20 bosons on Haldane's sphere at 2l = 9 with Gaussian repulsion

N = 20 bosons share the 10 orbitals of one Landau level on a sphere, a finite shell with l = 9/2. That is one flux quantum above the value 2l = (1/2) N − 2 of the Read–Rezayi ν = 2 state. With n_m the number of pairs of angular momentum 2l − m (m even), and Haldane's pseudopotentials V_m as coefficients,
H = 0.382 n₀ + 0.058 n₂ + 0.01 n₄ + 0.002 n₆ + 0.001 n₈.
These are the rounded values for exp(−r²/2) in the n = 0 Landau level, with r the chord in magnetic lengths ℓ and radius √(9/2). There is no neutralizing background. Bound the ground-state energy E.

Bounds are rounded outwards (lower ones down, upper ones up), and the certificate's constant down. Gaps come from the printed numbers.

The 5 numbers n_m ≥ 0 sum to 190. Spread evenly over the pair states they give 28.52, the mean energy of all 1.0×10⁷ states. The occupations 5 0 0 0 0 11 0 0 0 4 of the L_z orbitals give E ≤ 20.34. An unrestricted condensate (0.1 s) gives E ≤ 21.38. The best vector in 184,717 occupation states (17 s) gives E ≤ 18.09. Gaps to the best upper bound are given as shares of the 10.43 gained below that mean.

Minimizing ⟨H⟩ over mean n_m, under conditions that every state obeys, bounds E from below. The rank-k density multipole has the square G_k = 20 + 2 Σ R_k(m) n_m ≥ 0, where the 6j symbol in R_k(m) = 10(−1)^m{9/2 9/2 9−m; 9/2 9/2 k} makes it a polynomial in x = (9 − m)(10 − m)/49.5 − 1: R₁ = x, R₂ = (99 x² + 2 x − 33)/64.
With G₁ alone, the minimum 7.82 has n₂ ≈ 123.46 and n₄ = 865/13, where R₁ ≈ 0.131, −0.394 and G₁ = 0. Dually, with rounded multipliers, every V_m ≥ 0.0459 + 0.0914 R₁, and Σ R_k n_m ≥ −10, so E ≥ 190·0.0459 − 10·0.0914 ≥ 7.80.
With G₁ and G₂ alone, the minimum 15.05 has n₀ ≈ 20.35, n₂ ≈ 124.80 and n₈ ≈ 44.85, where R₂ ≈ 0.545, −0.485, 0.879 and G₁ = G₂ = 0. Dually, again with rounded multipliers, every V_m ≥ 0.1000 + 0.2429 R₁ + 0.1525 R₂, so E ≥ 190·0.1000 − 10·0.3954 ≥ 15.04.
With G₁, …, G₃ alone, the minimum 17.16 has n₀ ≈ 29.83, n₂ ≈ 96.98, n₄ = 2 and n₆ ≈ 61.19, where R₃ ≈ 0.294, −0.261, 0.451, 0.092 and G₁ = G₂ = G₃ = 0.
Each row gives the bound, and the multipole that its minimum violates most, both from unrounded n_m.
conditions | E ≥ | gap | worst multipole | time
G_k, k ≤ 1 | 7.82 | 98% | G₂ = −138 | <1 ms
G_k, k ≤ 2 | 15.05 | 29% | G₃ = −101 | <1 ms
G_k, k ≤ 3 | 17.16 | 8.9% | all ≥ 0 | <1 ms
Onsager's choice, subtracting the potential's own multipole expansion, gives 16.77 (gap 13%).

A rounded certificate for the full linear program subtracts
0.1083 G₁ + 0.0707 G₂ + 0.0267 G₃
from H, leaving the constant −4.11400 and pair energies ≥ 0.11188. So E ≥ 190·0.11188 − 4.11400 ≥ 17.14. The best trial state's excess of 0.95 over that sits, by unrounded values, in G₃ (49%), G₂ (30%), n₈ (10%) and G₁ (9%), with the other 2% in smaller terms. The unrounded certificate, which isn't printed, proves the stronger 17.16.

In all, 17.16 ≤ E ≤ 18.09, with the lower bound from the unrounded certificate.

The mean n_m at each optimum, and the structure factor from all the unrounded n_m (uncertified):
m | x | spread evenly | linear program | best trial
0 | 0.82 | 65.64 | 29.83 | 34.01
2 | 0.13 | 51.82 | 96.98 | 81.79
4 | −0.39 | 38.00 | 2.00 | 26.28
6 | −0.76 | 24.18 | 61.19 | 40.47
8 | −0.96 | 10.36 | 0 | 7.45
G_k/20 for k = 1, …, 9, linear program: 0, 0, 0, 1.40, 8.06, 2.71, 0.52, 4.25, 2.82.
Best trial: 0.04, 0.20, 0.86, 2.29, 5.22, 3.07, 2.06, 3.44, 2.92.

Adding ⟨H⟩ ≤ 18.09 and extremizing each quantity proves that every ground state has 29.83 ≤ ⟨n₀⟩ ≤ 35.25, 68.77 ≤ ⟨n₂⟩ ≤ 97.86, 15.35 ≤ ⟨G₅⟩ ≤ 163.55 and G₁ ≤ 8.56. As L(L + 1) = 24.75 G₁, its angular momentum is L ≤ 14, out of a possible 90.